Stretching zero-point energy of acetone oxime

Consider the 7 bonds to hydrogen of acetone oxime (SMILES CC(C)=NO), with the dihedral C–N–O–H near 180°, leaving out all other motion: 1 and 2 are C–H (1.102 Å, a = 1.94 Å⁻¹); 3 is C–H (1.099 Å, a = 1.93 Å⁻¹); 4 is C–H (1.098 Å, a = 1.92 Å⁻¹); 5 and 6 are C–H (1.104 Å, a = 1.95 Å⁻¹); 7 is O–H (0.966 Å, a = 2.35 Å⁻¹). With Δrᵢ a bond's extension and aᵢ its Morse parameter, let xᵢ = aᵢΔrᵢ ∈ ℝ, pᵢ = −i∂/∂xᵢ and yᵢ = 1 − exp(−xᵢ). Wilson's kinetic matrix and B3LYP/def2-SVP force constants, rounded and without couplings under 0.4%, give symmetric matrices g and f. In cm⁻¹, H = p·gp + y·fy, with

p·gp = 68.2(p₁² + p₂²) + 67.5p₃² + 66.8p₄² + 68.9(p₅² + p₆²) + 98.2p₇² − 2.9p₁p₂ − 3.4(p₁p₃ + p₂p₃ + p₄p₅ + p₄p₆) − 3.1p₅p₆,
y·fy = 35200(y₁² + y₂²) + 36300y₃² + 37000y₄² + 34300(y₅² + y₆²) + 37500y₇² + 440y₁y₂ + 510y₅y₆.

Bound its lowest eigenvalue E. All claims are about this model, not about experiment.

Bounds, including any figure marked "at least", are rounded outwards (lower ones down, upper ones up); within lower bounds, ε and d·η/2 are rounded up, and the bonds' energies down. The percentages below come from the printed numbers.

Uncoupled, each bond would be a Morse oscillator with energy √(gᵢᵢfᵢᵢ) − gᵢᵢ/4, in all 2·1532.350 + 1548.452 + 1555.432 + 2·1520.068 + 1894.434 = 11103.154. Since |2gᵢⱼpᵢpⱼ| ≤ ε(gᵢᵢpᵢ² + gⱼⱼpⱼ²) for ε = |gᵢⱼ|/√(gᵢᵢgⱼⱼ), and likewise for f, paying for the cross terms leaves the shares (0.952, 0.952, 0.948, 0.948, 0.951, 0.951, 1) of the gᵢᵢ and (0.993, 0.993, 1, 1, 0.992, 0.992, 1) of the fᵢᵢ. So E ≥ 2·1490.22 + 1508.08 + 1514.87 + 2·1476.76 + 1894.43 = 10851.34, and with one quantum in bond 5 the next level is at least 13706.59.

Completing a square with any vector field F(x) gives p·gp ≥ div F − F·g⁻¹F. Take F = N(y − η) for a matrix N with diagonal d, so that div F = Σdᵢ(1 − yᵢ), and put η = f⁻¹d/2. What remains is a quadratic form, and

E ≥ tr N − d·η/2 whenever f − Nᵀg⁻¹N ⪰ 0.

For N = diag(1517.7, 1517.7, 1525.8, 1532.6, 1505.6, 1505.6, 1918.9) that matrix has the pivots 1390, 1190, 1.53, 1790, 936, 7.26, 3.29, and E ≥ 11023.9 − 121.77. The choice N = √(gf) makes the matrix vanish. Its trace is half the sum of the harmonic frequencies 3024.7, 3040.4, 3097.4, 3121.8, 3164.6, 3169.7, 3838.0, which before their rounding is at least 11228.196. It has d = (1549.13, 1549.13, 1565.08, 1571.89, 1536.99, 1536.99, 1918.98) and η = (0.0219, 0.0219, 0.0216, 0.0212, 0.0222, 0.0222, 0.0256), whose unrounded values give d·η/2 ≤ 126.174.

From above, take the product of exp(−bᵢ(1 − mᵢ)xᵢ + bᵢyᵢ), with b = (22.72, 22.72, 23.19, 23.53, 22.31, 22.31, 19.54) and means ⟨y⟩ = m = (0.0219, 0.0219, 0.0216, 0.0212, 0.0222, 0.0222, 0.0256). Its energy is 5488.45 (kinetic) + 5488.99 (variances) + 126.18 (m·fm). Ritz's method multiplies it by polynomials in y. Each distance below is to the best opposite bound, 11102.035715 or 11102.035717, relative to the anharmonic correction 126.174.

method | bound | distance | time
N diagonal | ≥ 10902.13 | 158% | 30 ms
N on bonds that meet (19 entries) | ≥ 11102.022 | 0.011% | 30 ms
N full (49 entries) | ≥ 11102.022 | 0.011% | 10 ms
degree 0 (1 function) | ≤ 11103.7 | 1.3% | 40 ms
degree 2 (36 functions) | ≤ 11102.060 | 0.019% | 50 ms
degree 4 (330 functions) | ≤ 11102.035758 | 3.4×10⁻⁵% | 70 ms
degree 6 (1716 functions) | ≤ 11102.035717 | 1.6×10⁻⁶% | 100 ms

Temple's inequality, with the variance 0.002556 at degree 6 and the next level's bound 13706.59, gives E ≥ 11102.035715. That beats the full N. So 11102.035715 ≤ E ≤ 11102.035717 for acetone oxime, and the uncoupled value is too high by at least 1.1.

Forcing some entries of N to zero, and maximizing its trace again, shows what the 5 kinds of pair with the largest |NᵢⱼNⱼᵢ| are worth; the loss is the fall in the lower bound. Couplings are relative to the geometric mean of the diagonal, and the correlation of the y's is the Ritz state's.

pairs | bonds | in g | in f | correlation | loss
(1,3) (2,3) | C–H, C–H | −0.025 | 0 | −0.012 | 54
(4,5) (4,6) | C–H, C–H | −0.025 | 0 | −0.012 | 54
(1,2) | C–H, C–H | −0.021 | 0.006 | −0.014 | 23
(5,6) | C–H, C–H | −0.022 | 0.007 | −0.015 | 23
(1,4) (2,4) | C–H, C–H | 0 | 0 | 0.000 | <0.3

For other masses, recalculate the full N, and the Ritz value at degree 6 with b and m adapted to the new g. A deuteron on bond 1 makes g₁₁ = 36.75 and 10697.539 ≤ E ≤ 10697.553. A deuteron on bond 3 makes g₃₃ = 36.37 and 10693.209 ≤ E ≤ 10693.224. A deuteron on bond 4 makes g₄₄ = 35.99 and 10691.273 ≤ E ≤ 10691.288. A deuteron on bond 5 makes g₅₅ = 37.12 and 10700.707 ≤ E ≤ 10700.721. A deuteron on bond 7 makes g₇₇ = 52.05 and 10591.672 ≤ E ≤ 10591.685. In this model deuterium therefore prefers bond 7 (O–H), by at least 99 cm⁻¹.

Gaps and ratios use the printed bounds unless stated. Intermediate decimals and uncertified values are each rounded from full precision. The final lower bound is from Temple's inequality.